Which solvable potential comes closest to a power-law potential in five dimensions?

In the continuum in five dimensions, H = −∇² + V(r) (ħ = 1, mass ½), with V(r) = r. With n radial nodes, bound the levels (n = 0, ℓ = 1), (n = 1, ℓ = 0), (n = 0, ℓ = 2) and (n = 1, ℓ = 1) by pointwise comparison with solvable potentials. Errors, in brackets, are relative to the kinetic energy.

Bounds are rounded outwards (lower ones down, upper ones up). Errors and the gap come from the printed numbers.

Let U be V plus the centrifugal term. If U − W ≥ c everywhere, min–max puts each level above c plus W's level, and U − W ≤ c puts it below. Each c is proved in interval arithmetic, for rounded parameters. Only some of the forms tried are listed. On each side the last is the best, leaving aside any that barely improves on a simpler one. Errors are measured from the middle of the node count's interval.

For n = 0, ℓ = 1, U = r + 6/r², and a validated node count gives 4.2481 < E < 4.2482, with a kinetic energy near 1.42.
- The Coulomb form, W = s(s − 1)/r² − b/r, has the level −b²/(2n + 2s)². With s = 3 and b = 6.83: W = 6/r² − 6.83/r and U − W ≥ 5.226, tightest at r ≈ 2.6. Adding −(6.83/6)² ≈ −1.296 gives E ≥ 3.93 (22%).
- The Pöschl–Teller form, W = α²s(s − 1)/sinh²(αr) − α²b(b + 1) sech²(αr), has the level −α²(b − s − 2n)² if b > s + 2n. With α = 0.19, s = 2.83 and b = 13: W = 0.18695829/sinh²(0.19r) − 6.5702 sech²(0.19r) and U − W ≥ 7.9713, tightest at r ≈ 1.9 and 3.6. Adding −(0.19·10.17)² ≈ −3.7338 gives E ≥ 4.237 (0.79%).
- From below, the search found no gain from moving s away from 3 in the Coulomb form.
- The oscillator form, W = s(s − 1)/r² + b²r², has the level b(4n + 2s + 1). With s = 3 and b = 0.415: W = 6/r² + 0.172225r² and U − W ≤ 1.452, tightest at r ≈ 2.9. Adding 0.415·7 ≈ 2.905 gives E ≤ 4.36 (7.9%).
- The trigonometric Rosen–Morse form, W = s(s − 1)α²/sin²(αr) − bα cot(αr), has the level −b²/(2n + 2s)² + α²(n + s)² inside a wall at π/α. With α = 0.37, s = 3.82 and b = 7.12: W = 1.47474156/sin²(0.37r) − 2.6344 cot(0.37r) and U − W ≤ 3.1425, tightest at r ≈ 1.9 and 3.5. Adding 1.4134² − (7.12/7.64)² ≈ 1.1292 gives E ≤ 4.272 (1.7%).
- From above, the search found no gain from moving s away from 3 in the oscillator form.
The gap is 2.5%. This is how far the two best curves lie from U:
r | 1.3 | 2 | 2.8 | 3.7 | 4.7
probability inside r | 2% | 16% | 51% | 85% | 98%
Pöschl–Teller, below | 0.0612 | 0.0004 | 0.0049 | 0.0005 | 0.0507
trigonometric Rosen–Morse, above | 0.1337 | 0.0009 | 0.0089 | 0.0017 | 0.1355

For n = 1, ℓ = 0, U = r + 2/r², and a validated node count gives 4.8844 < E < 4.8845, with a kinetic energy near 1.63.
- Coulomb, with s = 2 and b = 6.84: W = 2/r² − 6.84/r and U − W ≥ 5.23, tightest at r ≈ 2.6. Adding −(6.84/6)² ≈ −1.300 gives E ≥ 3.93 (59%).
- Pöschl–Teller, with α = 0.2, s = 1.89 and b = 12.5: W = 0.067284/sinh²(0.2r) − 6.75 sech²(0.2r) and U − W ≥ 7.8124, tightest at r ≈ 4.1. Adding −(0.2·8.61)² ≈ −2.9653 gives E ≥ 4.847 (2.3%).
- Oscillator, with s = 2 and b = 0.381: W = 2/r² + 0.145161r² and U − W ≤ 1.723, tightest at r ≈ 3.4. Adding 0.381·9 ≈ 3.429 gives E ≤ 5.16 (17%).
- Trigonometric Rosen–Morse, with α = 0.39, s = 2.81 and b = 5.95: W = 0.77359581/sin²(0.39r) − 2.3205 cot(0.39r) and U − W ≤ 3.3812, tightest at r ≈ 1.3 and 4.2. Adding 1.4859² − (5.95/7.62)² ≈ 1.5982 gives E ≤ 4.980 (5.9%).

For n = 0, ℓ = 2, U = r + 12/r², and a validated node count gives 5.05092 < E < 5.05093, with a kinetic energy near 1.68.
- Coulomb, with s = 4 and b = 10.1: W = 12/r² − 10.1/r and U − W ≥ 6.356, tightest at r ≈ 3.2. Adding −(10.1/8)² ≈ −1.594 gives E ≥ 4.76 (17%).
- Pöschl–Teller, with α = 0.16, s = 3.78 and b = 16.9: W = 0.26901504/sinh²(0.16r) − 7.744256 sech²(0.16r) and U − W ≥ 9.44879, tightest at r ≈ 4.1. Adding −(0.16·13.12)² ≈ −4.40664 gives E ≥ 5.0421 (0.53%).
- Oscillator, with s = 4 and b = 0.38: W = 12/r² + 0.1444r² and U − W ≤ 1.732, tightest at r ≈ 3.5. Adding 0.38·9 ≈ 3.420 gives E ≤ 5.16 (6.5%).
- Trigonometric Rosen–Morse, with α = 0.3, s = 5.13 and b = 10.9: W = 1.906821/sin²(0.3r) − 3.27 cot(0.3r) and U − W ≤ 3.8271, tightest at r ≈ 2.5 and 4.2. Adding 1.539² − (10.9/10.26)² ≈ 1.2399 gives E ≤ 5.067 (0.96%).

For n = 1, ℓ = 1, U = r + 6/r², and a validated node count gives 5.6297 < E < 5.6298, with a kinetic energy near 1.88.
- Coulomb, with s = 3 and b = 10: W = 6/r² − 10/r and U − W ≥ 6.324, tightest at r ≈ 3.2. Adding −(10/8)² ≈ −1.563 gives E ≥ 4.76 (46%).
- Pöschl–Teller, with α = 0.16, s = 2.82 and b = 17.4: W = 0.13138944/sinh²(0.16r) − 8.196096 sech²(0.16r) and U − W ≥ 9.6547, tightest at r ≈ 4.9. Adding −(0.16·12.58)² ≈ −4.0514 gives E ≥ 5.603 (1.4%).
- Oscillator, with s = 3 and b = 0.355: W = 6/r² + 0.126025r² and U − W ≤ 1.984, tightest at r ≈ 4.0. Adding 0.355·11 ≈ 3.905 gives E ≤ 5.89 (14%).
- Trigonometric Rosen–Morse, with α = 0.32, s = 4.01 and b = 9: W = 1.23597824/sin²(0.32r) − 2.88 cot(0.32r) and U − W ≤ 3.9234, tightest at r ≈ 1.7 and 4.8. Adding 1.6032² − (9/10.02)² ≈ 1.7635 gives E ≤ 5.687 (3.0%).

By these comparisons, the step from (n = 0, ℓ = 1) up to (n = 1, ℓ = 0) is between 0.57 and 0.75, which proves their order.